Magnetization steps of spins 3/2 on a 2×6 grid

All 12 sites have spin s = 3/2. H = Σ J Sᵢ·Sⱼ over 16 bonds:
J = 1 on 1–2, 1–7, 2–3, 2–8, 3–4, 3–9, 4–5, 4–10, 5–6, 5–11, 6–12, 7–8, 8–9, 9–10, 10–11, 11–12
Bound the lowest energy E(S) of each total spin. With M the total Sᶻ, which M are provably the ground state's in H − hM?

Bounds on E(S) are rounded outwards (lower ones down, upper ones up), and the largest ε is rounded up. Gaps, steps and percentages come from the printed numbers.

The polarized state has E(18) = 16×2.25 = 36. A magnon Σ uᵢS⁻ᵢ lowers this by ε if εuᵢ = Σⱼ J sⱼ(uᵢ − uⱼ). Here Σⱼ J sⱼ is 3 on {1,6,7,12} and 4.5 on {2,3,4,5,8,9,10,11}, which leads to ε(ε − 3/2)(ε − 3)²(ε − 9/2)²(ε − 6)(ε − 15/2)(ε² − 6ε + 9/4)(ε² − 12ε + 117/4) = 0. The largest ε is the top root of ε² − 12ε + 117/4, just under 8.5981. With each spin split into 2s spins 1/2, magnons are bosons whose hard cores and SᶻSᶻ repulsion (J > 0) only raise the energy, so E(18 − k) ≥ 36 − 8.5981k, and ε is the saturation field.

For S = 16, split H − 9M into solvable pieces, whose minima add up to a lower bound. S(A) sums the spins on the sites A, and a ⊗ b → c gives the sizes of two spins and of their sum. M′ is a piece's own M:
  S₂·S₃ − 3M′ is least at 3/2 ⊗ 3/2 → 2: −0.75 − 3×2 = −6.75; likewise S₄·S₅, S₈·S₉ and S₁₀·S₁₁
  S(1,8)·S(2,7) − 6M′ is least at 3 ⊗ 3 → 5: 3 − 6×5 = −27; likewise S(5,12)·S(6,11)
  S(3,10)·S(4,9) − 6M′ is least at 3 ⊗ 3 → 5: 3 − 6×5 = −27
The pieces' fields total 6 on 1, 6, 7, 12; 6 + 3 = 9 on 2, 3, 4, 5, 8, 9, 10, 11. The field missing on single spins costs at most 4×3×(3/2) = 18. The sum is −4×6.75 − 2×27 − 27 − 18 = −126, so at M = S, E(S) ≥ −126 + 9S.

A moment bound minimizes ⟨H⟩ requiring only ⟨O†O⟩ ≥ 0 for spin polynomials O of a given degree (at degree 3, scalars and vectors on connected sites), and that S² acts as S(S+1) in the moments used. From degree 2 it also uses two facts about a sector's lowest state: ⟨[H, Sᵢ·Sⱼ×Sₖ]⟩ = 0, and ⟨[O, [H, O]]⟩ ≥ 0 for O = Σ c Sᵢ·Sⱼ. At S = 16 the sizes are 21 (<0.1 s), 612 (0.7 s) and 2053 (6 s) moments. Certified bounds on E(S), with the pieces retuned for each S:
S | multiplets | magnons ≥ | pieces ≥ | degree 1 ≥ | degree 2 ≥ | degree 3 ≥ | trial ≤
17 | 11 | 27.401 | 27.000 | 6.110 | 27.232 | 27.401 | 27.402
16 | 66 | 18.803 | 18.000 | −1.450 | 19.087 | 19.346 | 19.373
15 | 286 | 10.205 | 10.000 | −8.512 | 11.519 | 11.836 | 11.885
14 | 989 | 1.607 | 2.000 | −15.087 | 4.495 | 4.851 | 4.920
13 | 2871 | −6.991 | −4.834 | −21.186 | −2.005 | −1.625 | −1.538
12 | 7216 | −15.589 | −11.334 | −26.816 | −7.995 | −7.602 | −7.501
11 | 16,016 | −24.187 | −17.000 | −31.987 | −13.491 | −13.094 | −12.981
10 | 31,812 | −32.785 | −22.000 | −36.705 | −18.503 | −18.111 | −17.988
9 | 57,068 | −41.383 | −27.000 | −40.977 | −23.042 | −22.663 | −22.532
8 | 93,016 | −49.981 | −32.000 | −44.807 | −27.117 | −26.758 | −26.622
7 | 138,216 | −58.580 | −36.000 | −48.200 | −30.735 | −30.403 | −30.263
6 | 187,396 | −67.178 | −39.600 | −51.162 | −33.901 | −33.602 | −33.461
5 | 231,308 | −75.776 | −42.000 | −53.694 | −36.618 | −36.356 | −36.219
4 | 258,192 | −84.374 | −44.000 | −55.800 | −38.886 | −38.665 | −38.537
3 | 256,816 | −92.972 | −45.000 | −57.482 | −40.705 | −40.525 | −40.413
2 | 220,286 | −101.570 | −45.000 | −58.742 | −42.070 | −41.929 | −41.842
1 | 149,226 | −110.168 | −45.000 | −59.581 | −42.971 | −42.866 | −42.814
0 | 52,844 | −118.766 | −45.000 | −60.001 | −43.404 | −43.323 | −43.311

Relative to the spectrum's width, about 36 + 43.311 = 79.311, the worst gaps to the trial energies are 95.1% for magnons (at S = 0), 7.7% for pieces (at S = 6), 27% for degree 1 (at S = 17), 0.65% for degree 2 (at S = 10) and 0.18% for degree 3 (at S = 6).

M = S is lowest wherever its trial energy − hS is below the lower bound − hS′ of every other spin S′. That proves these steps below saturation:
  M = 0 between h = 0 and −42.866 + 43.311 = 0.445
  M = 1 between h = −42.814 + 43.323 = 0.509 and −41.929 + 42.814 = 0.885
  M = 2 between h = −41.842 + 42.866 = 1.024 and −40.525 + 41.842 = 1.317
  M = 3 between h = −40.413 + 41.929 = 1.516 and −38.665 + 40.413 = 1.748
  M = 4 between h = −38.537 + 40.525 = 1.988 and −36.356 + 38.537 = 2.181
  M = 5 between h = −36.219 + 38.665 = 2.446 and −33.602 + 36.219 = 2.617
  M = 6 between h = −33.461 + 36.356 = 2.895 and −30.403 + 33.461 = 3.058
  M = 7 between h = −30.263 + 33.602 = 3.339 and −26.758 + 30.263 = 3.505
  M = 8 between h = −26.622 + 30.403 = 3.781 and −22.663 + 26.622 = 3.959
  M = 9 between h = −22.532 + 26.758 = 4.226 and −18.111 + 22.532 = 4.421
  M = 10 between h = −17.988 + 22.663 = 4.675 and −13.094 + 17.988 = 4.894
  M = 11 between h = −12.981 + 18.111 = 5.13 and −7.602 + 12.981 = 5.379
  M = 12 between h = −7.501 + 13.094 = 5.593 and −1.625 + 7.501 = 5.876
  M = 13 between h = −1.538 + 7.602 = 6.064 and 4.851 + 1.538 = 6.389
  M = 14 between h = 4.92 + 1.625 = 6.545 and 11.836 − 4.92 = 6.916
  M = 15 between h = 11.885 − 4.851 = 7.034 and 19.346 − 11.885 = 7.461
  M = 16 between h = 19.373 − 11.836 = 7.537 and 27.401 − 19.373 = 8.028
  M = 17 between h = 27.402 − 19.346 = 8.056 and 36 − 27.402 = 8.598
The widest of these, at 17/18 of the full M, spans 6.3% of the saturation field. The graph is bipartite, so Lieb–Mattis gives S = 0 at h = 0 without any numerics.